Exactly solvable pieces for the spin-1 Heisenberg model on the bilayer ruby lattice, J = (1/3, 1, 1/2)

Spins 1 sit on the infinite bilayer ruby lattice. Its 2D cell has twelve sites (A1 to A12), and A4(0,1) is A4 shifted by (0,1) cells. Each cell's 30 bonds form three symmetry classes:
class 1, J₁ = 1/3: A1–A3, A1–A9, A2–A4, A2–A5, A3–A9, A4–A5, A6–A8, A6–A12, A7–A10, A7–A11, A8–A12, A10–A11 (in a layer, making triangles)
class 2, J₂ = 1: A1–A2, A1–A4(0,1), A2–A9(−1,0), A3–A4(1,0), A3–A5, A5–A9(0,−1), A6–A10(1,0), A6–A11, A7–A8, A7–A12(−1,0), A8–A10(0,1), A11–A12(0,−1) (in a layer, making hexagons)
class 3, J₃ = 1/2: A1–A8, A2–A7, A3–A6, A4–A10, A5–A11, A9–A12 (rungs, making dimers)
H = Σ J Sᵢ·Sⱼ counts each bond once, with ħ = 1. Bound the ground-state energy per site, e.

Decimal bounds are rounded outwards (lower ones down, upper ones up). Gaps and percentages come from the printed numbers.

Let cₖ be the mean of ⟨S·S⟩ over class k. The classes have 1, 1 and 1/2 bonds per site, so e = (1/3)c₁ + c₂ + (1/4)c₃. An operator inequality on a small piece, averaged over its symmetry copies, constrains c₁, c₂ and c₃ in any state. Minimizing e under such constraints gives a lower bound. A piece's sites are numbered as listed, and a sum of spins shares its letter with its quantum number.

Single bonds allow −2 ≤ c₁, c₂, c₃ ≤ 1, so e ≥ −19/6, with the optimum c = (−2, −2, −2).

Stars.
(a) On the three-arm star {A1, A2, A8, A4(0,1)}, K = S₂+S₃+S₄ and T = S₁+K give S₁·K = (1/2)T(T+1) − (1/2)K(K+1) − 1, with minimum −4 at (K, T) = (3, 2) (next −3 at (2, 1), then −2 at (1, 0)). Its bonds 1–2, 1–4 (class 2) and 1–3 (class 3) give 2c₂ + c₃ ≥ −4, which the last optimum's −6 violates.
(b) The three-arm star {A1, A2, A3, A4(0,1)} has the levels of (a). Its bonds 1–3 (class 1) and 1–2, 1–4 (class 2) give c₁ + 2c₂ ≥ −4, which the last optimum's −6 violates.
(c) On the four-arm star {A1, A2, A3, A9, A4(0,1)}, K = S₂+S₃+S₄+S₅ and T = S₁+K give S₁·K = (1/2)T(T+1) − (1/2)K(K+1) − 1, with minimum −5 at (K, T) = (4, 3) (next −4 at (3, 2), then −3 at (2, 1)). Its bonds 1–3, 1–4 (class 1) and 1–2, 1–5 (class 2) give 2c₁ + 2c₂ ≥ −5, which the last optimum's −8 violates.
By (a), (b) and (c), e = (1/4)(2c₂ + c₃) + (1/6)(c₁ + 2c₂) + (1/12)(2c₁ + 2c₂) ≥ −1 − 2/3 − 5/12 = −25/12, now at c = (−1, −3/2, −1).

Simplices gain nothing, as c = (−1, −3/2, −1) still satisfies the one inequality kept for these pieces: 3c₁ ≥ −3, from equal weights on the triangle {A1, A3, A9}.

Complete multipartite pieces gain nothing, as c = (−1, −3/2, −1) still satisfies all 3 inequalities kept for these pieces, which aren't listed here.

Pieces with weighted inner bonds.
(d) On the 5-site piece {A1, A2, A4(0,1), A3, A9}, K = S₄+S₅, L = S₂+S₃+K and T = S₁+L give 2S₁·L + S₄·S₅ = T(T+1) − L(L+1) + (1/2)K(K+1) − 4, with minimum −9 at (K, L, T) = (1, 3, 2) and (2, 4, 3) (next −8 at (0, 2, 1)). Its bonds 1–4, 1–5, 4–5 (class 1) and 1–2, 1–3 (class 2), counted with their weights, give 5c₁ + 4c₂ ≥ −9, which the last optimum's −11 violates.
The new optimum also rests on a piece of an earlier kind.
(e) On the two-arm star {A1, A2, A4(0,1)}, K = S₂+S₃ and T = S₁+K give S₁·K = (1/2)T(T+1) − (1/2)K(K+1) − 1, with minimum −3 at (K, T) = (2, 1) (next −2 at (1, 0), then −1 at (1, 1) and (2, 2)). Its two bonds of class 2 give 2c₂ ≥ −3, which the last optimum's −3 just meets.
By (e), (a) and (d), e = (7/60)(2c₂) + (1/4)(2c₂ + c₃) + (1/15)(5c₁ + 4c₂) ≥ −7/20 − 1 − 3/5 = −39/20, now at c = (−3/5, −3/2, −1).

Trial states give upper bounds.
Point the spins in a plane, with A1 at 0°, A2 at 180°, A3 at 120°, A4 at 60°, A5 at 300°, A6 at 300°, A7 at 0°, A8 at 180°, A9 at 240°, A10 at 240°, A11 at 120°, A12 at 60°, and turn them by 240° and 120° per cell along the two axes. Then c₁ = cos 120°, c₂ = cos 180° and c₃ = cos 180°, so e ≤ −17/12 < −1.4166.
Put A2, A3, A8, A10, A11 and A12 down and A1, A4, A5, A6, A7 and A9 up, reversing with each step along the second axis. Then 8 of 12, 12 of 12 and 6 of 6 bonds are antiparallel, so c = (−1/3, −1, −1) and e ≤ −49/36 < −1.3611.
On each antiparallel bond of class 2 or 3, with i up and j down, now apply exp(−2iθ SˣᵢSʸⱼ), and write s = sin θ, u = cos θ. These gates commute, and a partner of spin S shortens a site's mean spin by u^(2S). Summing 2S over a site's partners gives m = 6. With g = uᵐ⁻¹, a gated bond's ⟨S·S⟩ is multiplied by gᵢgⱼ + s(gᵢ + gⱼ), and any other's by u^(2S) for each partner that its ends don't share:
  c₁ = −(1/3)u¹²
  c₂ = −u¹⁰ − 2su⁵
  c₃ = −u¹⁰ − 2su⁵
At s = 0.16, c ≈ (−0.2853, −1.1783, −1.1783) and e ≤ −1.5679.

Each row keeps the pieces above it, except in the last column. Gaps run from the exact fractions above to the −1.5679 of the gated state, relative to its magnitude.
pieces added | inequalities kept for these pieces (the strongest for each left side) | e ≥ | gap | e ≥ from these and single bonds
single bonds | 6 | −3.1667 | 102% | −3.1667
stars | 13 | −2.0834 | 33% | −2.0834
simplices | 1 | −2.0834 | 33% | −2.8334
complete multipartite pieces | 3 | −2.0834 | 33% | −2.5834
pieces with weighted inner bonds | 22 | −1.9500 | 24% | −2.4334
The last column also rests on:
  2c₁ + 2c₂ ≥ −6, from equal weights on the square {A1, A5, A2, A3} (opposite corners first)
  2c₂ + 2c₃ ≥ −6, from equal weights on the square {A1, A7, A2, A8} (opposite corners first)
  5c₁ + 4c₂ + 2c₃ ≥ −11, from weights 2 (1–2, 1–3, 1–4, 1–5, 1–6) and 1 (5–6) on the 6-site piece {A1, A2, A8, A4(0,1), A3, A9}
  for simplices, e = c₂ + (1/4)c₃ + (1/9)(3c₁) ≥ −2 − 1/2 − 1/3 = −17/6
  for complete multipartite pieces, e = (5/12)c₂ + (1/6)(2c₁ + 2c₂) + (1/8)(2c₂ + 2c₃) ≥ −5/6 − 1 − 3/4 = −31/12
  for pieces with weighted inner bonds, e = (11/15)c₂ + (7/60)c₃ + (1/15)(5c₁ + 4c₂ + 2c₃) ≥ −22/15 − 7/30 − 11/15 = −73/30
Of the inequalities kept in all rows together, 30 aren't printed above, as no bound in the table needs them.

So −1.9500 ≤ e ≤ −1.5679. The gated state leaves slack 0.6434 in (e), 0.4651 in (a) and 2.8603 in (d). Multiplied by 7/60, 1/4 and 1/15, that is 20%, 30% and 50% of the gap of 0.3821. With e ≤ −1.5679, single bonds and the lettered inequalities force −1.290 ≤ c₁ ≤ 0.547; −1.500 ≤ c₂ ≤ −0.638; c₃ ≤ 0.529.

Varying J₃ alone also uses:
  5c₁ + 4c₂ + 2c₃ ≥ −11, as above
The bound is then a broken line:
J₃ | optimal c | e ≥
0 to 1 | (−3/5, −3/2, −1) | −17/10 − (1/2)J₃
1 to 2 | (−3/5, −1, −2) | −6/5 − J₃